Lower bounds from spin-reflection positivity for a 10-site piece of the triangular lattice in the attractive Hubbard model

The sites, with one orbital each, lie on a triangular grid:

   1   2   3   4
 5   6       7   8
       9  10

The 14 nearest-neighbour bonds are 1–2–3–4, 5–6, 7–8, 9–10, 1–5, 1–6, 2–6, 3–7, 4–7, 4–8, 6–9 and 7–10. The Hamiltonian is H = −t Σ hᵢⱼ + U Σ nᵢ↑nᵢ↓, where hᵢⱼ = Σσ (c†ᵢσ cⱼσ + h.c.) hops along a bond. Here t = 1 and U = −6, so energies are in units of t.

E(N) is the lowest energy of this finite lattice model with N electrons. We certify E(4) and its even neighbours.

Bounds are rounded outwards (lower ones down, upper ones up), unless marked ≈. Differences and percentages come from the printed numbers.

Every multiplet of 4 electrons has a state with two of each spin. Its amplitudes form a 45×45 matrix W, indexed by the up and down occupations a and b. H acts as L(W) = TW + WT + D∘W, where T is the one-body operator for two spinless fermions, ∘ multiplies entries and D(a, b) = −6a·b. So D is minus a Gram matrix.

Replacing a Hermitian W by |W| can't raise that term and changes no other, so some lowest state has W₀ ⪰ 0 (Lieb). If W ≻ 0 and L(W) ⪰ eW, then E(4) tr(W₀W) = tr(W₀L(W)) ≥ e tr(W₀W). This matrix form of Barta's bound needs only 45×45 factorizations for 2,025 amplitudes. The one-electron levels are −2.965, −2.513, −1.187, −0.494, 0.236, 0.479, 1.158, 1.489, 1.594 and 2.204. W = 1 has L(W) = 2T − 12, so the lowest two give e ≈ 2×(−5.478) − 12 = −22.956. The best determinant found gives −15.15511 and a converged Lanczos vector −16.45111. Errors below are measured from the latter, as shares of the correlation energy between the two, 1.29600.

The matrix exp(−βT) is a number-projected BCS state, and multiplying its entries by exp(−gD), a Gutzwiller factor, keeps it positive. With tr W² = 1 and δ = 10⁻⁷ added to the diagonal, the largest e and the Rayleigh quotient bracket E(4) (a dash is below −100):

β | g = 0 | g = 0.05 | g = 0.1 | g = 0.2 | g = 0.3
0.15 | [−19.3, −14.4] | [−20.0, −13.9] | [−20.6, −13.5] | [−21.6, −12.8] | [−22.2, −12.4]
0.3 | [−17.36, −15.51] | [−18.0, −15.1] | [−18.9, −14.6] | [−20.3, −13.6] | [−21.4, −12.9]
0.4 | [−25.6, −15.63] | [−17.18, −15.62] | [−18.0, −15.2] | [−19.6, −14.1] | [−20.9, −13.2]
0.7 | [−90, −15.0] | [−26.5, −15.82] | [−17.16, −16.04] | [−18.3, −15.2] | [−19.9, −14.0]
1.5 | [–, −14.0] | [−41, −15.2] | [−23.9, −16.08] | [−18.4, −16.06] | [−19.2, −14.8]
3 | [–, −13.8] | [−48, −15.1] | [−31, −15.97] | [−23.8, −16.11] | [−22.0, −14.9]

The best lower bound here, at β = 0.7 and g = 0.1, errs by 55%, and the best upper bound, at β = 3 and g = 0.2, by 26%. The latter state's own lower bound is worse than that of W = 1. Lanczos vectors grown from W = 1 needn't be positive, so δ is tuned for their lower bounds.

steps | least eigenvalue of W | δ | E(4) ≥ | error | E(4) ≤ | error
4 | 0.01 | 0.1 | −17.43 | 76% | −15.821 | 49%
8 | −0.01 | 0.1 | −18.19 | 134% | −16.430 | 1.6%
12 | 7×10⁻⁴ | 0.003 | −17.19 | 57% | −16.45048 | 0.049%
16 | 7×10⁻⁴ | 3×10⁻⁴ | −16.57 | 9.2% | −16.45110 | 0.00077%

After 56 Lanczos steps, W's eigenvalues begin 0.823, 0.270, 0.269, 0.206 and 0.199. With δ = 10⁻⁷ it proves −16.45113 ≤ E(4) ≤ −16.45111, in 0.03 s. Other sectors go the same way.

N | size of W | free electrons | E(N) ≥ | E(N) ≤ | E(N) − E(N − 2)
2 | 10 | −5.930 | −8.2921 | −8.2920 | –
4 | 45 | −10.956 | −16.4512 | −16.4511 | [−8.1592, −8.1590]
6 | 120 | −13.330 | −23.1982 | −23.1981 | [−6.7471, −6.7469]
8 | 210 | −14.318 | −29.4796 | −29.4795 | [−6.2815, −6.2813]

So at N = 4 the next pair costs 1.4119 to 1.4123 more than the last, against 2.652 for free electrons.